Conditions for an energy difference from 2-RDM bounds: 8 electrons in 8 orbitals of the cation N[C+]1CO1 with its C3–O bond stretched to 1.90 Å

The cation C₂H₄NO⁺ (SMILES N[C+]1CO1, with its heavy atoms numbered from the left), with its C3–O bond stretched from 1.47 to 1.90 Å. Its heavy atoms lie in the xy plane. Bond lengths in Å: N–C2 1.29; C2–O 1.25; C3–H7, C3–H8 1.08. We keep 8 electrons in 8 localized RHF/6-31G orbitals, and freeze the other 22. Filled in the mean field: 1 = σ(C3–H7), 2 = σ(C3–H8), 3 = πz(C2–O), 4 = p(C3) − p(O). Empty: 5 = σ*(C3–O), 6 = πz*(N–C2–O), 7 = σ*(C3–H7), 8 = σ*(C3–H8).

H = Σ h_pq E_pq + ½ Σ (pq|rs)(E_pq E_rs − δ_qr E_ps), where E_pq = a_p†a_q + b_p†b_q, and a and b annihilate up and down electrons. Our bounds are for this finite model, defined by these rounded integrals, with h_pq = h_qp, (pq|rs) = (qp|rs) = (rs|pq) and all others zero. Repulsion integrals under 15 were replaced by their mean field. All energies are in millihartree.
h11 = −3600, h22 = −3600, h33 = −3537, h44 = −3627, h55 = −3382, h66 = −2577, h77 = −2591, h88 = −2591, h12 = −136, h13 = 17, h14 = 31, h15 = −91, h16 = 39, h17 = −329, h18 = −52, h23 = −17, h24 = 31, h25 = −91, h26 = −39, h27 = −52, h28 = −329, h36 = −349, h37 = −56, h38 = 56, h45 = −45, h57 = −4, h58 = −4, h67 = −44, h68 = 44, h78 = −46
(11|11) = 707, (11|22) = 423, (11|33) = 244, (11|44) = 283, (11|55) = 482, (11|66) = 256, (11|77) = 644, (11|88) = 405, (22|22) = 707, (22|33) = 244, (22|44) = 283, (22|55) = 482, (22|66) = 256, (22|77) = 405, (22|88) = 644, (33|33) = 660, (33|44) = 575, (33|55) = 358, (33|66) = 438, (33|77) = 233, (33|88) = 233, (44|44) = 616, (44|55) = 410, (44|66) = 386, (44|77) = 267, (44|88) = 267, (55|55) = 564, (55|66) = 319, (55|77) = 447, (55|88) = 447, (66|66) = 527, (66|77) = 243, (66|88) = 243, (77|77) = 651, (77|88) = 386, (88|88) = 651
(12|12) = 18, (15|15) = 42, (17|17) = 156, (18|18) = 20, (25|25) = 42, (27|27) = 20, (28|28) = 156, (34|34) = 27, (36|36) = 104, (45|45) = 109, (57|57) = 25, (58|58) = 25, (78|78) = 16
(11|12) = 16, (11|13) = 18, (11|16) = −39, (11|17) = 16, (11|27) = 26, (11|28) = 101, (11|45) = −95, (11|67) = −19, (22|12) = 16, (22|17) = 101, (22|18) = 26, (22|23) = −18, (22|26) = 39, (22|28) = 16, (22|45) = −95, (22|68) = 19, (33|15) = 21, (33|17) = 25, (33|25) = 21, (33|28) = 25, (33|36) = 128, (33|37) = 22, (33|38) = −22, (33|45) = 133, (44|15) = 24, (44|17) = 38, (44|25) = 24, (44|28) = 38, (44|36) = 110, (44|37) = 17, (44|38) = −17, (44|45) = 126, (55|16) = −17, (55|17) = 109, (55|26) = 17, (55|28) = 109, (55|36) = 20, (55|45) = −63, (55|67) = −15, (55|68) = 15, (66|16) = 19, (66|17) = 35, (66|26) = −19, (66|28) = 35, (66|36) = −42, (66|45) = 41, (66|78) = −15, (77|13) = 18, (77|16) = −32, (77|17) = −34, (77|27) = 21, (77|28) = 94, (77|37) = −16, (77|45) = −85, (77|67) = −16, (88|17) = 94, (88|18) = 21, (88|23) = −18, (88|26) = 32, (88|28) = −34, (88|38) = 16, (88|45) = −85, (88|68) = 16
(12|18) = 16, (12|27) = 16, (14|15) = −17, (15|25) = 21, (15|57) = 29, (17|28) = 40, (17|45) = −31, (18|78) = 15, (24|25) = −17, (25|58) = 29, (27|78) = 15, (28|45) = −31, (36|45) = 58

Let Δ be the energy of the lowest triplet with 8 electrons less that of the lowest singlet with 8, which is a spin gap within these orbitals. The difference of two lower bounds only estimates Δ. A rigorous window takes each lower bound against the other state's upper bound, so its width is the sum of the two gaps. Which conditions narrow it? The variational 2-RDM (two-electron reduced density matrix) lower bound, or bootstrap, is a semidefinite program. Its unknowns are the one- and two-body moments (expectation values), and it minimizes ⟨H⟩ under conditions that the true state meets. The moments that it finds, the minimizer, need not be those of any state. They can be taken real, and averaged over spin rotations. For an open shell, averaging over rotations makes the program smaller but the bound weaker. We start with the sum rules ⟨N⟩ = 8, ⟨E_pq N⟩ = 8⟨E_pq⟩ and ⟨S²⟩ = 0 for the singlet, or ⟨N⟩ = 8, ⟨E_pq N⟩ = 8⟨E_pq⟩ and ⟨S²⟩ = 2 for the triplet, and with ⟨O†O⟩ ≥ 0 for every O that removes two electrons (the P condition), adds two (Q) or moves one (G). At each step we try further conditions, going on to larger ones, up to a limit, if none gains much. We shortlist them by their results, and from that list keep for both states the cheapest that narrows the window at least half as much as the best. Where a cost differs between the states we give the larger.

For orbital 1, say, n1 = E11, m1 = 2 − n1, q1 = n1 − 1, S1 is its spin, and z1, s1 and d1 project on zero, single and double occupation. Numbers are computed in floating point unless they are called proved. Proved bounds are rounded outwards. Unproved energies and gains can be off by 1 in their last digit, as we round them so that they add up. Working uses the printed numbers, an expectation value given without working uses the unrounded moments, and a 0 may be a small number rounded.

The upper bounds come from trial states. Their main configurations are given as the number of electrons in each orbital, with their weights rounded down.
With 8 electrons, the lowest singlet eigenvector is at −17992.333, with 22220000 93.5%, 22202000 1.2%, 22111100 1.2%, 22020200 0.74%, 22211000 0.70%, 02220020 0.68%.
With 8 electrons, the lowest triplet eigenvector is at −17767.835, with 22211000 90.7%, 22111100 3.1%, 21221000 0.90%, 12221000 0.90%, 02211020 0.71%, 20211002 0.71%.
They put Δ at 224.498.

Step 1. P, Q and G leave gaps of 9.349 and 84.854. So the difference of the two lower bounds has an error of −75.505, and the window on Δ has width 94.203.

We look at the singlet. We show a few of the moments, rounded, in units of 10⁻⁴. We mostly pick ones that differ a lot from the trial state's, or that a test below depends on.
moment | meaning | trial state | minimizer
m1m4 | holes in σ(C3–H7) times holes in orbital 4 | 27 | 274
m1n5 | holes in σ(C3–H7) times electrons in σ*(C3–O) | 64 | 375
m2n5 | holes in σ(C3–H8) times electrons in σ*(C3–O) | 64 | 375
m3n6 | holes in πz(C2–O) times electrons in πz*(N–C2–O) | 482 | 598
m4n6 | holes in orbital 4 times electrons in πz*(N–C2–O) | 161 | 337
E54² | a pair from orbital 4 to σ*(C3–O) | −2217 | −2564
E71² | a pair from σ(C3–H7) to σ*(C3–H7) | −1696 | −1851
Against the trial state, the minimizer changes the terms of H that move no electrons by +15.12. Among the others, it saves most on moving a pair from orbital 4 to σ*(C3–O) (−3.79), then a pair from σ(C3–H7) to σ*(C3–H7) (−2.43), then a pair from σ(C3–H8) to σ*(C3–H8) (−2.43).
With K = n5 + n6 + n7 + n8 electrons excited, ⟨K(K − 1)⟩/⟨K⟩ would be 1 for double excitations alone. It is 1.04 in the trial state and 2.39 in the minimizer, whose excitations come in larger bunches.

To find the numbered tests, we scan thousands of simple inequalities at the minimizer, and pick a few that it breaks, favouring short ones with a large estimated gain.

(1) An odd number of electrons in πz(C2–O), orbital 4 and πz*(N–C2–O) leaves a net spin. With Y = m3 + m4 − n6 − 1 and T = S3 + S4 + S6, Y + 2Tz is odd, so its square is at least 1, and averaging over rotations gives 3Y² + 4T² ≥ 3.
⟨Y²⟩ = ⟨1 − m3 − m4 + 3 n6 + 2 z3 + 2 z4 + 2 d6 + 2 m3m4 − 2 m3n6 − 2 m4n6⟩ = 10000 − 388 − 670 + 3(401) + 2(117) + 2(197) + 2(113) + 2(178) − 2(598) − 2(337) = 9485
⟨T²⟩ = ⟨¾ s3 + ¾ s4 + ¾ s6 + 2 S3·S4 + 2 S3·S6 + 2 S4·S6⟩ = ¾(154) + ¾(277) + ¾(174) + 2(5) + 2(−104) + 2(−11) ≈ 234
⟨3Y² + 4T² − 3⟩ = 3(9485) + 4(234) − 30000 = −609, which is impossible. The trial state gives 32.

We look at the triplet. The unit is now 10⁻³.
moment | meaning | trial state | minimizer
q4 | excess electrons in orbital 4 | 19 | 721
s4 | orbital 4 singly occupied | 981 | 252
m3n6 | holes in πz(C2–O) times electrons in πz*(N–C2–O) | 36 | 207
S3·S7 | spin correlation of πz(C2–O) and σ*(C3–H7) | −1 | 13
E63E54 | electrons from πz(C2–O) to πz*(N–C2–O) and from orbital 4 to σ*(C3–O) | −4 | −188
Against the trial state, the minimizer changes the terms of H that move no electrons by +9.03. Among the others, it saves most on moving two electrons from πz(C2–O) and orbital 4 to σ*(C3–O) and πz*(N–C2–O) (−21.30), then a pair from orbital 4 to σ*(C3–O) (−19.70), then an electron from σ(C3–H7) to σ(C3–H8) (−19.00).

(2) X = q4 + n6 − m3, the electrons in πz(C2–O), orbital 4 and πz*(N–C2–O) less 3, takes integer values, so X² ≥ X.
⟨X⟩ = ⟨q4 + n6 − m3⟩ = 721 + 259 − 175 = 805
⟨X²⟩ = ⟨1 + m3 + n6 + 2 z3 − s4 + 2 d6 − 2 m3q4 − 2 m3n6 + 2 q4n6⟩ = 1000 + 175 + 259 + 2(13) − 252 + 2(23) − 2(75) − 2(207) + 2(28) = 746
⟨½X(X − 1)⟩ = ½(746) − ½(805) = −29.5, which is impossible. The trial state gives 2.

(3) The spin of πz(C2–O) can couple to σ*(C3–H7) only while that holds one electron, and S3·S7 is −¾ in a singlet and ¼ in a triplet. So S3·S7 ≤ ¼ s7.
⟨¼ s7 − S3·S7⟩ = ¼(19) − 13 = −8.25, which is impossible. The trial state gives 2.8.

Erdahl's T1 condition is ⟨O†O + OO†⟩ ≥ 0 for any sum O of products of three annihilators. The three-body terms cancel. T2 is like T1, but for products of a creator followed by two annihilators. T2′ extends T2 by letting each of its two squares add its own single annihilators, on any of the same orbitals, to O. Braces limit O to some orbitals. Three sets in braces give the orbitals for each of O's three factors. We can ask that a few orbitals have a positive reduced density matrix, with only the electron numbers and spins that the other orbitals can complete. Its higher moments are new unknowns, shared with any other condition on those orbitals.
A condition's cost is its number of Lagrange multipliers: one for an equation or inequality, and r(r + 1)/2 for each spin block with r rows, which makes 6304 for P, Q and G. Its gain is the rise in the bound when we add it and solve again.
To search for good orbitals for a type of condition, we estimate the gains of many choices for one state, solve with up to three of the most promising, and list the best for that state. Other candidates may just take the orbitals of a numbered test. In all we solve with 24 conditions, and list 12. From a long list like this one we also drop some at random, but never the best of all for that state.
condition | cost | singlet's gain | triplet's gain | error | width
(1) alone | 1 | 0.321 | 0.000 | −75.826 | 93.882
(2) alone | 1 | 0.000 | 1.264 | −74.241 | 92.939
density matrix of {3,7} | 15 | 0.000 | 0.839 | −74.666 | 93.364
T2 on {4,5} | 39 | 0.073 | 0.000 | −75.578 | 94.130
density matrix of {3,4,6} | 105 | 0.536 | 2.016 | −74.025 | 91.651
T1 on {1,2,5,7} | 220 | 0.649 | 4.234 | −71.920 | 89.320
T2 on {3,4,6}†{1,2}{7,8} | 378 | 0.488 | 4.564 | −71.429 | 89.151
T2′ on {3,4,6}†{1,2}{7,8} | 819 | 0.496 | 4.914 | −71.087 | 88.793
T2 on {3,4,6}†{1,2}{6,7,8} | 837 | 0.569 | 5.123 | −70.951 | 88.511
T1 on {1,2,5,7,8} | 875 | 2.043 | 9.886 | −67.662 | 82.274
T1 on {1,2,4}{5,7,8}{1,2,4,5,6} | 2130 | 2.598 | 13.829 | −64.274 | 77.776
T2′ on {1,2,3,4,5,6}†{1,2}{7,8} | 2380 | 1.520 | 5.718 | −71.307 | 86.965
We keep T1 on {1,2,5,7,8}, and the gaps become 7.306 and 74.968.

Step 2. The triplet has the larger gap.
moment | meaning | trial state | minimizer
d7 | σ*(C3–H7) doubly occupied | 8 | 16
s4 | orbital 4 singly occupied | 981 | 250
s5 | σ*(C3–O) singly occupied | 996 | 318
S4·S7 | spin correlation of orbital 4 and σ*(C3–H7) | −1 | 10
E54 | an electron from orbital 4 to σ*(C3–O) | −8 | −60

The negative eigenvalues of the whole T1 matrix, over spin orbitals, add up to −444 in those units, with most weight on products of the orbitals 455 (5%), 137 (5%), 238 (5%) and 155 (5%). Those of T2 add up to −1363, led by 5†36 (2%), 6†56 (2%), 5†46 (2%) and 6†17 (1%).

(4) The spin of orbital 4 can couple to σ*(C3–H7) only while that holds one electron. So S4·S7 ≤ ¼ s7.
⟨¼ s7 − S4·S7⟩ = ¼(20) − 10 = −5, which is impossible. The trial state gives 2.9. Mixing in 5/7.9 ≈ 63% of the trial state would repair it, so alone it can close at most that much of the gap.

Doublet or quartet limits O to that spin.
We solve with 17 conditions, and list 10.
condition | cost | singlet's gain | triplet's gain | error | width
(4) alone | 1 | 0.000 | 0.288 | −67.374 | 81.986
density matrix of {4,7} | 15 | 0.000 | 0.290 | −67.372 | 81.984
T2′ on {7,8}†{3,6}{3,6,7,8} | 583 | 0.104 | 1.733 | −66.033 | 80.437
doublet T1 on {1,2}{3,4,8}{6,7,8} | 595 | 0.153 | 4.297 | −63.518 | 77.824
T1 on {1,2,4,5,8} | 875 | 0.986 | 4.763 | −63.885 | 76.525
density matrices of {1,3,6,7} and {3,6,7,8} | 1890 | 0.731 | 5.839 | −62.554 | 75.704
T2 on {1,4,5,7}†{3,6,7}{1,3,6,7} | 2130 | 0.313 | 2.295 | −65.680 | 79.666
T1 on {1,2,3,6,7,8} | 2695 | 0.684 | 6.826 | −61.520 | 74.764
T2′ on {1,2,4,5}†{3,6}{1,2,3,4,6,7} | 5131 | 0.679 | 3.175 | −65.166 | 78.420
T2 on {1,4,5,6,8}†{6,8}{1,2,3,4,6,8} | 6085 | 0.443 | 4.461 | −63.644 | 77.370
We keep doublet T1 on {1,2}{3,4,8}{6,7,8}, and the gaps become 7.153 and 70.671.

Step 3. The triplet has the larger gap.
moment | meaning | trial state | minimizer
q4 | excess electrons in orbital 4 | 19 | 690
s4 | orbital 4 singly occupied | 981 | 279
q4q5 | excess electrons in orbital 4 times excess electrons in σ*(C3–O) | 0 | −662
E21 | an electron from σ(C3–H7) to σ(C3–H8) | −5 | 104
E54 | an electron from orbital 4 to σ*(C3–O) | −8 | −53

(5) X = q4 + q5, the electrons in orbital 4 and σ*(C3–O) less 2, takes integer values, so X² ≥ X.
⟨X⟩ = ⟨q4 + q5⟩ = 690 + (−603) = 87
⟨X²⟩ = ⟨2 − s4 − s5 + 2 q4q5⟩ = 2000 − 279 − 348 + 2(−662) = 49
⟨½X(X − 1)⟩ = ½(49) − ½(87) = −19, which is impossible. The trial state gives 0.

We solve with 9 conditions, and list 5.
condition | cost | singlet's gain | triplet's gain | error | width
density matrix of {4,5} | 15 | 0.008 | 0.297 | −63.229 | 77.519
T2 on {1,4,5,6,7,8}†{3,6}{3,6,7} | 1347 | 0.127 | 1.724 | −61.921 | 75.973
doublet T1 on {1,2,5,7}{1,3,5,7}{1,2,4,6,7,8} | 5460 | 1.199 | 7.351 | −57.366 | 69.274
quartet T2 on {1,2,4,5,6,7,8}†{1,4,5,7,8}{2,4,5,7,8} | 5565 | 2.028 | 0.135 | −65.411 | 75.661
T2′ on {1,4,5}†{1,2,6,8}{3,6,7,8} | 5830 | 0.628 | 2.420 | −61.726 | 74.776
We keep doublet T1 on {1,2,5,7}{1,3,5,7}{1,2,4,6,7,8}, and the gaps become 5.954 and 63.320.

In one more step we solve with 7 conditions, but the one that we would keep narrows the window by only 3%. We stop without it.

For comparison, P, Q and G would leave 3.458 and 55.740 with all of T1 at a cost of 15792, or 0.210 and 56.010 with all of T2′ at a cost of 164856.

For the member of the multiplet with Sz = S, which S₊ annihilates, instead of the average over rotations, P, Q and G alone would cost 18200 and leave an energy gap of 5.980 for the triplet.

For the conditions that we kept, the Lagrange multipliers write H as a constant plus terms with nonnegative expectation values (a sum-of-squares certificate, too long to print). Rounding them and the trial states, checking in exact arithmetic and rounding the result outwards proves −17998.287 ≤ E(singlet) ≤ −17992.332 and −17831.155 ≤ E(triplet) ≤ −17767.834.
So 161.177 ≤ Δ ≤ 230.453.